Kambe's coupling scheme for a Heisenberg magnet on a graph of six sites and eleven bonds

Site i has spin sᵢ and spin vector Sᵢ (ħ = 1). Find the lowest eigenvalue E₀, and the fields h at which the magnetization jumps when −hΣᵢ Sᵢᶻ is added, for
  (a) H = S₁·S₃ + S₁·S₄ + S₁·S₅ + S₁·S₆ + S₂·S₃ + S₂·S₄ + S₂·S₅ + S₂·S₆ + S₃·S₄ + S₃·S₅ + S₃·S₆, with all spins 1/2
  (b) H = 2S₁·S₃ + 3S₁·S₄ + 3S₁·S₅ + 3S₁·S₆ + 2S₂·S₃ + 3S₂·S₄ + 3S₂·S₅ + 3S₂·S₆ + 3S₃·S₄ + 3S₃·S₅ + 3S₃·S₆, with all spins 1/2
  (c) H = −S₁·S₃ + 2S₁·S₄ + 2S₁·S₅ + 2S₁·S₆ − S₂·S₃ + 2S₂·S₄ + 2S₂·S₅ + 2S₂·S₆ + 2S₃·S₄ + 2S₃·S₅ + 2S₃·S₆, with all spins 1/2
  (d) H = 5S₁·S₃ + 3S₁·S₄ + 3S₁·S₅ + 3S₁·S₆ + 5S₂·S₃ + 3S₂·S₄ + 3S₂·S₅ + 3S₂·S₆ + 3S₃·S₄ + 3S₃·S₅ + 3S₃·S₆, with spin 1 on sites 1, 2 and 3; 1/2 on sites 4, 5 and 6

(a) Let A = S₁ + S₂, B = A + S₃, C = S₅ + S₆, D = S₄ + C, S = B + D. Then
  H = A·S₃ + B·D = −(1/2)A² − (1/2)D² + (1/2)S² − 3/8.
These squares commute, a group of spin p has the square p(p + 1), and only the triangle rule ties their spins. For each spin of each group, keep the least sum of the terms within it, with the spins of its two parts that reach it:
  For A, spin 0 gives 0; 1 gives −1
  For B, spin 1/2 from (1, 1/2) gives −1; 3/2 from (1, 1/2) gives −1
  For C, spin 0 gives 0; 1 gives 0
  For D, spin 1/2 from (1/2, 0) gives −3/8; 3/2 from (1/2, 1) gives −15/8
  For S, spin 0 from (3/2, 3/2) gives −1 − 15/8 = −23/8; 1 from (1/2, 3/2) gives −1 − 15/8 + 1 = −15/8; 2 from (1/2, 3/2) gives −1 − 15/8 + 3 = 1/8; 3 from (3/2, 3/2) gives −1 − 15/8 + 6 = 25/8

So E₀ = −23/8 − 3/8 = −13/4, at total spin 0. Every square is at its own optimum. The slopes of the lower convex hull of the last line are the fields: the magnetization jumps to 1 at h = 1, to 2 at h = 2 and to 3 at h = 3.

(b) With the same groups,
  H = 2A·S₃ + 3B·D = −A² − (1/2)B² − (3/2)D² + (3/2)S² − 3/4.
The least partial sums are
  For A, spin 0 gives 0; 1 gives −2
  For B, spin 1/2 from (1, 1/2) gives −2 − 3/8 = −19/8; 3/2 from (1, 1/2) gives −2 − 15/8 = −31/8
  For C, spin 0 gives 0; 1 gives 0
  For D, spin 1/2 from (1/2, 0) gives −9/8; 3/2 from (1/2, 1) gives −45/8
  For S, spin 0 from (3/2, 3/2) gives −31/8 − 45/8 = −19/2; 1 from (3/2, 3/2) gives −31/8 − 45/8 + 3 = −13/2; 2 from (3/2, 3/2) gives −31/8 − 45/8 + 9 = −1/2; 3 from (3/2, 3/2) gives −31/8 − 45/8 + 18 = 17/2

So E₀ = −19/2 − 3/4 = −41/4, at total spin 0. Every square is at its own optimum. The magnetization jumps to 1 at h = 3, to 2 at h = 6 and to 3 at h = 9.

(c) With the same groups,
  H = −A·S₃ + 2B·D = (1/2)A² − (3/2)B² − D² + S² + 3/8.
The least partial sums are
  For A, spin 0 gives 0; 1 gives 1
  For B, spin 1/2 from (0, 1/2) gives −9/8; 3/2 from (1, 1/2) gives 1 − 45/8 = −37/8
  For C, spin 0 gives 0; 1 gives 0
  For D, spin 1/2 from (1/2, 0) gives −3/4; 3/2 from (1/2, 1) gives −15/4
  For S, spin 0 from (3/2, 3/2) gives −37/8 − 15/4 = −67/8; 1 from (3/2, 3/2) gives −37/8 − 15/4 + 2 = −51/8; 2 from (3/2, 3/2) gives −37/8 − 15/4 + 6 = −19/8; 3 from (3/2, 3/2) gives −37/8 − 15/4 + 12 = 29/8

So E₀ = −67/8 + 3/8 = −8, at total spin 0. Minimizing each square separately would give −9, 13% too low. The magnetization jumps to 1 at h = 2, to 2 at h = 4 and to 3 at h = 6.

(d) With the same groups,
  H = 5A·S₃ + 3B·D = −(5/2)A² + B² − (3/2)D² + (3/2)S² − 5.
The least partial sums are
  For A, spin 0 gives 0; 1 gives −5; 2 gives −15
  For B, spin 0 from (1, 1) gives −5; 1 from (2, 1) gives −15 + 2 = −13; 2 from (2, 1) gives −15 + 6 = −9; 3 from (2, 1) gives −15 + 12 = −3
  For C, spin 0 gives 0; 1 gives 0
  For D, spin 1/2 from (1/2, 0) gives −9/8; 3/2 from (1/2, 1) gives −45/8
  For S, spin 1/2 from (1, 3/2) gives −13 − 45/8 + 9/8 = −35/2; 3/2 from (1, 3/2) gives −13 − 45/8 + 45/8 = −13; 5/2 from (1, 3/2) gives −13 − 45/8 + 105/8 = −11/2; 7/2 from (2, 3/2) gives −9 − 45/8 + 189/8 = 9; 9/2 from (3, 3/2) gives −3 − 45/8 + 297/8 = 57/2

So E₀ = −35/2 − 5 = −45/2, at total spin 1/2. Minimizing each square separately would give −49/2, 8.9% too low. The magnetization jumps to 3/2 at h = 9/2, to 5/2 at h = 15/2, to 7/2 at h = 29/2 and to 9/2 at h = 39/2.